Josephson-coupled rotors on two squares that share a corner

Each site has an angle θᵢ of period 2π, with Lᵢ = −i∂/∂θᵢ and θᵢⱼ = θᵢ − θⱼ. Enclose the lowest eigenvalue E₀ of
  (a) H = L₁² + 3L₂² + 3L₃² + 3L₄² + 3L₅² + 3L₆² + L₇² − 40 cos θ₁₂ − 40 cos θ₁₃ − 16 cos θ₂₄ − 16 cos θ₃₄ − 16 cos θ₄₅ − 16 cos θ₄₆ − 40 cos θ₅₇ − 40 cos θ₆₇
  (b) H = 2L₁² + L₂² + L₃² + 2L₄² + L₅² + L₆² + L₇² − 60 cos θ₁₂ − 60 cos θ₁₃ − 6 cos θ₂₄ − 6 cos θ₃₄ − 6 cos θ₄₅ − 6 cos θ₄₆ − 60 cos θ₅₇ − 60 cos θ₆₇
  (c) H = 2L₁² + L₂² + L₃² + L₄² + L₅² + L₆² + 2L₇² − 40 cos θ₁₂ − 40 cos θ₁₃ − 8 cos θ₂₄ − 8 cos θ₃₄ − 8 cos θ₄₅ − 8 cos θ₄₆ − 40 cos θ₅₇ − 40 cos θ₆₇
  (d) H = L₁² + L₂² + 2L₃² + L₄² + 2L₅² + L₆² + L₇² − 8 cos θ₁₂ − 30 cos θ₁₃ − 30 cos θ₂₄ − 8 cos θ₃₄ − 8 cos θ₄₅ − 30 cos θ₄₆ − 30 cos θ₅₇ − 8 cos θ₆₇

Bounds are rounded outwards (lower ones down, upper ones up). Percentages come from the rounded numbers as printed.

(a) For positive ψ, the least value of Hψ/ψ is a lower bound (Barta). Take ln ψ = (3/2) cos θ₁₂ + 2 cos θ₁₃ + (1/2) cos θ₂₄ + (1/2) cos θ₃₄ + (1/2) cos θ₄₅ + (1/2) cos θ₄₆ + (3/2) cos θ₅₇ + 2 cos θ₆₇. With aᵢⱼ for its coefficients and sᵢ = Σⱼ aᵢⱼ, Lᵢ²ψ/ψ = Σⱼ aᵢⱼ cos θᵢⱼ − (Σⱼ aᵢⱼ sin θᵢⱼ)², and by Cauchy–Schwarz the square is at most sᵢΣⱼ aᵢⱼ sin²θᵢⱼ. The sites have s = 7/2, 2, 5/2, 2, 2, 5/2, 7/2. For H = Σ CᵢLᵢ² − Σ Jᵢⱼ cos θᵢⱼ, a bond with cosine c then contributes at least −aᵢⱼ(Cᵢsᵢ + Cⱼsⱼ)(1 − c²) − [Jᵢⱼ − aᵢⱼ(Cᵢ + Cⱼ)]c:
  1–2, 5–7: −(57/4)(1 − c²) − 34c ≥ −34, at c = 1
  1–3, 6–7: −22(1 − c²) − 32c ≥ −370/11, at c = 8/11
  2–4, 4–5: −6(1 − c²) − 13c ≥ −13, at c = 1
  3–4, 4–6: −(27/4)(1 − c²) − 13c ≥ −1405/108, at c = 26/27
Adding the minima, E₀ ≥ −187.2913.

For an upper bound, take cos¹⁰(θ₁₂/2) cos¹⁰(θ₁₃/2) cos⁶(θ₂₄/2) cos⁶(θ₄₅/2) cos¹⁰(θ₅₇/2) cos¹⁰(θ₆₇/2). These bonds form a tree, so their angles are independent. A power n has ⟨cos θ⟩ = n/(n + 1), and adds n²/(8n − 4) to ⟨L²⟩ at each end. A bond outside the tree has the product of these means along its path, as the sines average to 0. So ⟨H⟩ = 4·(25/19) + 4·(25/19) + 6·(9/11) + 6·(9/11) + 4·(25/19) + 4·(25/19) − 40·(10/11) − 40·(10/11) − 16·(6/7) − 16·(10/11)·(10/11)·(6/7) − 16·(6/7) − 16·(6/7)·(10/11)·(10/11) − 40·(10/11) − 40·(10/11) ≤ −164.6805.

Hence −187.2913 ≤ E₀ ≤ −164.6805, a gap of 38% of the trial energy's height above the classical minimum (224 − 164.6805 = 59.3195).

(b) Take ln ψ = 2 cos θ₁₂ + (5/2) cos θ₁₃ + (1/2) cos θ₂₄ + (1/2) cos θ₃₄ + (1/2) cos θ₄₅ + (1/2) cos θ₄₆ + 3 cos θ₅₇ + 3 cos θ₆₇. The sites have s = 9/2, 5/2, 3, 2, 7/2, 7/2, 6. The bonds give
  1–2: −23(1 − c²) − 54c ≥ −54, at c = 1
  1–3: −30(1 − c²) − (105/2)c ≥ −1695/32, at c = 7/8
  2–4: −(13/4)(1 − c²) − (9/2)c ≥ −125/26, at c = 9/13
  3–4: −(7/2)(1 − c²) − (9/2)c ≥ −277/56, at c = 9/14
  4–5, 4–6: −(15/4)(1 − c²) − (9/2)c ≥ −51/10, at c = 3/5
  5–7, 6–7: −(57/2)(1 − c²) − 54c ≥ −2055/38, at c = 18/19
Adding the minima, E₀ ≥ −235.0808.

For an upper bound, take cos¹²(θ₁₂/2) cos¹²(θ₁₃/2) cos⁴(θ₂₄/2) cos⁴(θ₄₅/2) cos¹⁶(θ₅₇/2) cos¹⁶(θ₆₇/2). So ⟨H⟩ = 3·(36/23) + 3·(36/23) + 3·(4/7) + 3·(4/7) + 2·(64/31) + 2·(64/31) − 60·(12/13) − 60·(12/13) − 6·(4/5) − 6·(12/13)·(12/13)·(4/5) − 6·(4/5) − 6·(4/5)·(16/17)·(16/17) − 60·(16/17) − 60·(16/17) ≤ −220.5743.

Hence −235.0808 ≤ E₀ ≤ −220.5743, a gap of 33% of the trial energy's height above the classical minimum (264 − 220.5743 = 43.4257).

(c) Take ln ψ = 2 cos θ₁₂ + 2 cos θ₁₃ + (1/2) cos θ₂₄ + (1/2) cos θ₃₄ + (1/2) cos θ₄₅ + (1/2) cos θ₄₆ + 2 cos θ₅₇ + 2 cos θ₆₇. The sites have s = 4, 5/2, 5/2, 2, 5/2, 5/2, 4. The bonds give
  1–2, 1–3, 5–7, 6–7: −21(1 − c²) − 34c ≥ −730/21, at c = 17/21
  2–4, 3–4, 4–5, 4–6: −(9/4)(1 − c²) − 7c ≥ −7, at c = 1
Adding the minima, E₀ ≥ −3508/21 ≥ −167.0477.

For an upper bound, take cos¹⁰(θ₁₂/2) cos¹⁰(θ₁₃/2) cos⁶(θ₂₄/2) cos⁶(θ₄₅/2) cos¹⁰(θ₅₇/2) cos¹⁰(θ₆₇/2). So ⟨H⟩ = 3·(25/19) + 3·(25/19) + 2·(9/11) + 2·(9/11) + 3·(25/19) + 3·(25/19) − 40·(10/11) − 40·(10/11) − 8·(6/7) − 8·(10/11)·(10/11)·(6/7) − 8·(6/7) − 8·(6/7)·(10/11)·(10/11) − 40·(10/11) − 40·(10/11) ≤ −151.4407.

Hence −167.0477 ≤ E₀ ≤ −151.4407, a gap of 38% of the trial energy's height above the classical minimum (192 − 151.4407 = 40.5593).

(d) Take ln ψ = (1/2) cos θ₁₂ + 2 cos θ₁₃ + 2 cos θ₂₄ + (1/2) cos θ₃₄ + (1/2) cos θ₄₅ + 2 cos θ₄₆ + 2 cos θ₅₇ + (1/2) cos θ₆₇. The sites have s = 5/2, 5/2, 5/2, 5, 5/2, 5/2, 5/2. The bonds give
  1–2, 6–7: −(5/2)(1 − c²) − 7c ≥ −7, at c = 1
  1–3, 5–7: −15(1 − c²) − 24c ≥ −123/5, at c = 4/5
  2–4, 4–6: −15(1 − c²) − 26c ≥ −394/15, at c = 13/15
  3–4, 4–5: −5(1 − c²) − (13/2)c ≥ −569/80, at c = 13/20
Adding the minima, E₀ ≥ −3119/24 ≥ −129.9584.

For an upper bound, take cos⁶(θ₁₂/2) cos⁸(θ₁₃/2) cos¹²(θ₂₄/2) cos⁶(θ₄₅/2) cos¹²(θ₄₆/2) cos⁸(θ₅₇/2). So ⟨H⟩ = 2·(9/11) + 3·(16/15) + 2·(36/23) + 3·(9/11) + 2·(36/23) + 3·(16/15) − 8·(6/7) − 30·(8/9) − 30·(12/13) − 8·(8/9)·(6/7)·(12/13) − 8·(6/7) − 30·(12/13) − 30·(8/9) − 8·(12/13)·(6/7)·(8/9) ≤ −116.9332.

Hence −129.9584 ≤ E₀ ≤ −116.9332, a gap of 37% of the trial energy's height above the classical minimum (152 − 116.9332 = 35.0668).